Slowest relaxation of a stirred mixture of 4 species

N particles react by
2A ⇌ A + B, k = 2 forward, 2 back
A + C ⇌ B + C, k = 2 forward, 2 back
A + D ⇌ B + D, k = 2 forward, 2 back
A + D ⇌ 2C, k = 1 forward, 9 back
at rates k·nn′/N, or k·n(n − 1)/N for like reactants. Bound the master equation's least nonzero decay rate Δ, over all compositions, as N → ∞.

All bounds are rounded outwards (lower ones down, upper ones up). The percentage width comes from the printed bounds.

Write dp/dt = −Hp/N. Detailed balance holds at A:B:C:D = 3:3:1:3, so H is similar to a sum of positive terms hᵢⱼ, one for each pair of particles. It conserves n(C) + 2n(D). Two particles: H = [[4,−2], [−4,2]] on AA,AB; H = [[2,−2], [−2,2]] on AC,BC; H = [[3,−2,−18], [−2,2,0], [−1,0,18]] on AD,BD,CC; and H = 0 on any other pair. So a pair term has norm at most 19.133.

Upper bounds. The fractions obey a′ = −2a² + 2ab − 2ac − 3ad + 2bc + 2bd + 9c², b′ = 2a² − 2ab + 2ac + 2ad − 2bc − 2bd, c′ = 2ad − 18c², d′ = −ad + 9c². Near an equilibrium, linear observables are eigenfunctions up to an error of order 1/√N, so each nonzero eigenvalue x of the linearized dynamics is at least Δ. Among the species present, its matrix is minus the Jacobian. For absent species it is instead minus the rate matrix of one such particle in that background, which counts as lost when a reaction leaves two of them. A search for equilibria with low x gave these examples. By composition A:B:C:D,
0:1:0:0 has [[2,0,0,0], [0,0,0,0], [0,0,2,0], [0,0,0,2]], x(x − 2)³ = 0, so Δ ≤ 2.
0:0:0:1 has [[3,−2,0,0], [−2,2,0,0], [0,0,0,0], [0,0,0,0]], x²(x² − 5x + 2) = 0, so Δ ≤ (5 − √17)/2 ≤ 0.438448.
1:1:0:0 has [[2,−2,0,0], [−2,2,0,0], [0,0,0,0], [0,0,0,1]]/2, x²(2x − 1)(x − 2) = 0, so Δ ≤ 1/2.
36:36:2:1 has [[79,−78,−36,36], [−78,78,0,0], [−2,0,72,−72], [1,0,−36,36]]/75, x²(1875x² − 6625x + 5642) = 0, so Δ ≤ 1.432.
3:3:1:3 has [[17,−14,−18,3], [−14,14,0,0], [−6,0,36,−6], [3,0,−18,3]]/10, x²(50x² − 350x + 567) = 0, so Δ ≤ (35 − √91)/10 ≤ 2.547.
3:3:2:12 has [[46,−34,−36,3], [−34,34,0,0], [−24,0,72,−6], [12,0,−36,3]]/20, x²(100x² − 775x + 1377) = 0, so Δ ≤ 2.759.

Lower bounds. H² sums products of pair terms that coincide (≥ 0), share one particle (T) or are disjoint (R ≥ 0). If T + tR ≥ κH for n particles and some fixed t, averaging over the n-subsets of N particles gives T + tR(n − 3)/(N − 3) ≥ κH(N − 2)/(n − 2). For large N the left side is at most H², so Δ ≥ κ/(n − 2). For n = 3, κ is the least generalized eigenvalue away from the zero mode. On the classes of connected states on which H acts:
AAA,AAB,ABB: H = [[12,−4,0], [−12,8,−4], [0,−4,4]], T = [[120,−56,16], [−168,80,−24], [48,−24,8]], κ² − 12κ + 4 = 0, κ = 6 − 4√2
AAC,ABC,BBC: H = [[8,−4,0], [−8,6,−4], [0,−2,4]], T = [[56,−36,16], [−72,48,−24], [16,−12,8]], κ² − 9κ + 6 = 0, κ = (9 − √57)/2
AAD,ABD,ACC,BBD,BCC: H = [[10,−4,−18,0,0], [−8,7,0,−4,−18], [−2,0,22,0,−4], [0,−2,0,4,0], [0,−1,−4,0,22]], T = [[82,−46,−198,16,144], [−92,56,180,−24,−144], [−22,10,178,0,−160], [16,−12,0,8,0], [16,−8,−160,0,160]], 27κ⁴ − 603κ³ + 3514κ² − 3504κ + 704 = 0, κ = 0.2714
ACD,BCD,CCC: H = [[5,−4,−54], [−4,4,0], [−1,0,54]], T = [[56,−18,−2052], [−18,16,108], [−38,2,1944]], κ² − 40κ + 143 = 0, κ = 20 − √257
ADD,BDD,CCD: H = [[6,−4,−18], [−4,4,0], [−2,0,18]], T = [[26,−20,−54], [−20,16,36], [−6,4,18]], κ² − 5κ + 2 = 0, κ = (5 − √17)/2
So Δ ≥ 0.271.
For n = 4, t = 1, κ is the least generalized eigenvalue away from the zero mode. On the worst classes of connected states on which H acts:
AAAA,AAAB,AABB,ABBB: H = [[24,−6,0,0], [−24,18,−8,0], [0,−12,12,−6], [0,0,−4,6]], T + R = [[576,−216,48,0], [−864,456,−192,48], [288,−288,192,−72], [0,48,−48,24]], (κ − 12)(κ² − 30κ + 24) = 0, κ = 15 − √201
AAAC,AABC,ABBC,BBBC: H = [[18,−6,0,0], [−18,14,−8,0], [0,−8,10,−6], [0,0,−2,6]], T + R = [[336,−160,48,0], [−480,296,−152,48], [144,−152,128,−72], [0,16,−24,24]], 3κ³ − 101κ² + 780κ − 992 = 0, κ = 1.580
AAAD,AABD,AACC,ABBD,ABCC,BBBD,BBCC: H = [[21,−6,−18,0,0,0,0], [−18,16,0,−8,−18,0,0], [−3,0,30,0,−6,0,0], [0,−8,0,11,0,−6,−18], [0,−2,−12,0,28,0,−8], [0,0,0,−2,0,6,0], [0,0,0,−1,−4,0,26]], T + R = [[438,−188,−540,48,216,0,0], [−564,346,504,−172,−414,48,288], [−90,28,628,0,−320,0,48], [144,−172,0,144,180,−72,−288], [72,−46,−640,20,538,0,−400], [0,16,0,−24,0,24,0], [0,16,48,−16,−200,0,352]], κ = 0.6236
AADD,ABDD,ACCD,BBDD,BCCD,CCCC: H = [[16,−6,−18,0,0,0], [−12,12,0,−8,−18,0], [−4,0,25,0,−6,−108], [0,−4,0,8,0,0], [0,−2,−6,0,24,0], [0,0,−1,0,0,108]], T + R = [[252,−136,−360,48,216,1944], [−272,194,288,−120,−270,0], [−80,32,452,0,−268,−12096], [48,−60,0,64,36,0], [48,−30,−268,8,282,432], [4,0,−112,0,4,9720]], 24κ⁵ − 3186κ⁴ + 105407κ³ − 1262900κ² + 5124152κ − 4280840 = 0, κ = 1.114
ADDD,BDDD,CCDD: H = [[9,−6,−18], [−6,6,0], [−3,0,18]], T + R = [[78,−60,−108], [−60,48,72], [−18,12,36]], κ² − 10κ + 8 = 0, κ = 5 − √17
So Δ ≥ 0.311.

Lower bounds on Δ as n grows. Knabe's version uses only the n-particle gap ε and the pair term's norm, and the other columns are κ/(n − 2):
n | largest matrix | gap ε of H ≥ | Knabe (ε − 19.133)/(n − 2) | t = 0 | t = 1 | t = 100 | seconds
3 | 5 | 4.745 | none | 0.271 | 0.271 | 0.271 | 0.05
4 | 7 | 5.735 | none | 0.290 | 0.311 | 0.365 | 0.07
5 | 9 | 6.837 | none | 0.307 | 0.343 | 0.401 | 0.08
7 | 15 | 9.066 | none | 0.333 | 0.387 | 0.4329 | 0.1
10 | 26 | 12.47 | none | 0.343 | 0.423 | 0.438447 | 0.2
15 | 51 | 20.49 | 0.104 | 0.343 | 0.438447 | 0.438447 | 0.4
25 | 126 | 25.62 | 0.282 | 0.343 | 0.438447 | 0.438447 | 1

So 0.438447 ≤ Δ ≤ 0.438448, a width of under 0.001% of the upper bound. A worst state (uncertified) at n = 25, t = 100 has mean composition <1:1:5:94%, against 0:0:0:100% for the best equilibrium above.